The best order of 8 unequal parallel dipoles in a linear harmonic trap

8 classical particles move on the x axis: 2 of kind A (moment q = 1, trap energy 0.5x²), 4 of kind B (moment q = 4, trap energy 2x²), 1 of kind C (moment q = 6, trap energy 3x²) and 1 of kind D (moment q = 9, trap energy 4.5x²). A pair at distance r adds qq′/r³. Find the order in the ground state, and enclose its energy E₀.

Bounds, including the cost of other orders, are rounded outwards (lower ones down, upper ones up), and the closest rival's energy down and its slack up. Percentages come from the printed bounds.

Clusters first. Write each trap energy as kx²/2. The k total 33, so Lagrange's identity bounds the trap energy below by Σ_pairs kk′r²/66, and each pair can be minimized alone.
pair | number | energy | best r | minimum
AA | 1 | (1/66)r² + 1/r³ | 2.507 | 0.1587
AB | 8 | (2/33)r² + 4/r³ | 2.507 | 0.6348
AC | 2 | (1/11)r² + 6/r³ | 2.507 | 0.9522
AD | 2 | (3/22)r² + 9/r³ | 2.507 | 1.4282
BB | 6 | (8/33)r² + 16/r³ | 2.507 | 2.5391
BC | 4 | (4/11)r² + 24/r³ | 2.507 | 3.8086
BD | 4 | (6/11)r² + 36/r³ | 2.507 | 5.7130
CD | 1 | (9/11)r² + 54/r³ | 2.507 | 8.5694
So E₀ ≥ 71.88. The sum of a triple's three such pair energies has the minimum (certified as below) ABA 1.629 (×4), ACA 2.272 (×1), ADA 3.231 (×1), ABB 4.509 (×12), ACB 6.149 (×8), ADB 8.574 (×8), ADC 12.097 (×2), BBB 10.058 (×4), BCB 12.873 (×6), BDB 16.919 (×6), BDC 22.340 (×4). Each pair lies in 6 triples, and dividing the total by 6 gives E₀ ≥ 86.07. The 70 clusters of 4, divided by 15, give 101.35. The 56 clusters of 5, divided by 20, give 115.63.

In a fixed order each pair energy is convex in x′ − x, so it lies above its tangent at trial positions, a constant force 3qq′/r⁴. The particles then decouple. With G the net force on one from the others, minimizing kx²/2 − Gx gives E ≥ E_trial − Σ (kx − G)²/(2k) for that whole order. Take ABBCDBBA at −4.79, −3.5, −2.2, −0.88, 0.66, 2.12, 3.43, 4.72. For each later particle, a row gives the distance, the pair energy and the force on that particle.
A₁ | 1.29, 1.863, 4.333 | 2.59, 0.23, 0.267 | 3.91, 0.1, 0.077 | 5.45, 0.056, 0.031 | 6.91, 0.012, 0.005 | 8.22, 0.007, 0.003 | 9.51, 0.001, 0.0004
B₂ | 1.3, 7.283, 16.806 | 2.62, 1.334, 1.528 | 4.16, 0.5, 0.361 | 5.62, 0.09, 0.048 | 6.93, 0.048, 0.021 | 8.22, 0.007, 0.003
B₃ | 1.32, 10.435, 23.716 | 2.86, 1.539, 1.614 | 4.32, 0.198, 0.138 | 5.63, 0.09, 0.048 | 6.92, 0.012, 0.005
C₄ | 1.54, 14.785, 28.803 | 3, 0.889, 0.889 | 4.31, 0.3, 0.209 | 5.6, 0.034, 0.018
D₅ | 1.46, 11.568, 23.769 | 2.77, 1.694, 1.834 | 4.06, 0.134, 0.099
B₆ | 1.31, 7.117, 16.299 | 2.6, 0.228, 0.263
B₇ | 1.29, 1.863, 4.333
particle | G | kx | slack
A₁ | −4.7164 | −4.79 | 0.00271
B₂ | −14.434 | −14 | 0.0235
B₃ | −8.448 | −8.8 | 0.0155
C₄ | −4.598 | −5.28 | 0.0388
D₅ | 5.107 | 5.94 | 0.0385
B₆ | 8.287 | 8.48 | 0.00466
B₇ | 14.081 | 13.72 | 0.0163
A₈ | 4.7214 | 4.72 | 9.80×10⁻⁷
The rows' pair energies sum to 2.269 + 9.262 + 12.274 + 16.008 + 13.396 + 7.345 + 1.863, and the trap adds 93.593. The minimum for ABBCDBBA is therefore in [155.87, 156.02].

trial for ABBCDBBA | lower | upper | gap/E₀
equal spacing 1.4 from −5, matched to the equilibrium | 109 | 158 | 31%
equilibrium rounded to 0.1 | 145 | 157 | 7.7%
equilibrium rounded to 0.01 | 155.87 | 156.02 | 0.096%
equilibrium rounded to 0.001 | 156.00597 | 156.00659 | 0.00040%
Measured from the final upper bound, the cluster bounds leave 54%, 45%, 35% and 26%.

The closest rival, ABBBDCBA, taken at −4.84, −3.56, −2.27, −1.07, 0.33, 1.9, 3.35, 4.65, has the unbalanced forces −0.014, −0.448, 0.885, −0.439, −0.023, −0.086, 0.182, −0.037, so it can't go below its energy less its slack, 157.184 − 0.153 = 157.031. Certifying all 420 orders (up to reflection) at their equilibria, in interval arithmetic, took 0.9 s. The table has the lowest 14 and the highest two.
rank | order | spacings | E, at least
1 | ABBCDBBA | 1.28, 1.31, 1.32, 1.53, 1.46, 1.32, 1.29 | 156.00656
2 | ABBBDCBA | 1.28, 1.30, 1.19, 1.40, 1.57, 1.45, 1.30 | 157.18
3 | ABBDBCBA | 1.29, 1.31, 1.46, 1.39, 1.29, 1.44, 1.29 | 157.36
4 | AABBDCBB | 0.92, 1.11, 1.27, 1.44, 1.54, 1.35, 1.37 | 157.71
5 | AABCDBBB | 0.92, 1.12, 1.40, 1.55, 1.41, 1.22, 1.36 | 158.21
6 | AABBCDBB | 0.91, 1.11, 1.26, 1.30, 1.53, 1.49, 1.38 | 158.37
7 | AABCBDBB | 0.92, 1.11, 1.39, 1.28, 1.39, 1.49, 1.38 | 159.33
8 | AABBDBCB | 0.92, 1.11, 1.26, 1.43, 1.40, 1.31, 1.51 | 159.47
9 | ABBBCDBA | 1.28, 1.29, 1.19, 1.26, 1.54, 1.61, 1.31 | 159.58
10 | ABBCBDBA | 1.28, 1.30, 1.31, 1.26, 1.40, 1.60, 1.30 | 159.63
11 | AABDCBBB | 0.93, 1.12, 1.55, 1.53, 1.27, 1.21, 1.35 | 159.91
12 | ABBBDBCA | 1.28, 1.30, 1.19, 1.40, 1.43, 1.38, 1.44 | 160.05
13 | AABBBDCB | 0.91, 1.10, 1.25, 1.17, 1.39, 1.59, 1.52 | 160.22
14 | AABDBCBB | 0.92, 1.12, 1.54, 1.39, 1.26, 1.33, 1.36 | 160.31
419 | CBBBAABD | 1.37, 1.14, 1.09, 0.79, 0.58, 0.80, 1.41 | 197.73
420 | CBBAABBD | 1.36, 1.13, 0.79, 0.57, 0.79, 1.11, 1.43 | 198.35
The first equilibrium's energy is at most 156.00657. So 156.00656 ≤ E₀ ≤ 156.00657, and the ground state is ABBCDBBA. Any inequivalent order costs at least 1.1 more, about 0.71% of E₀.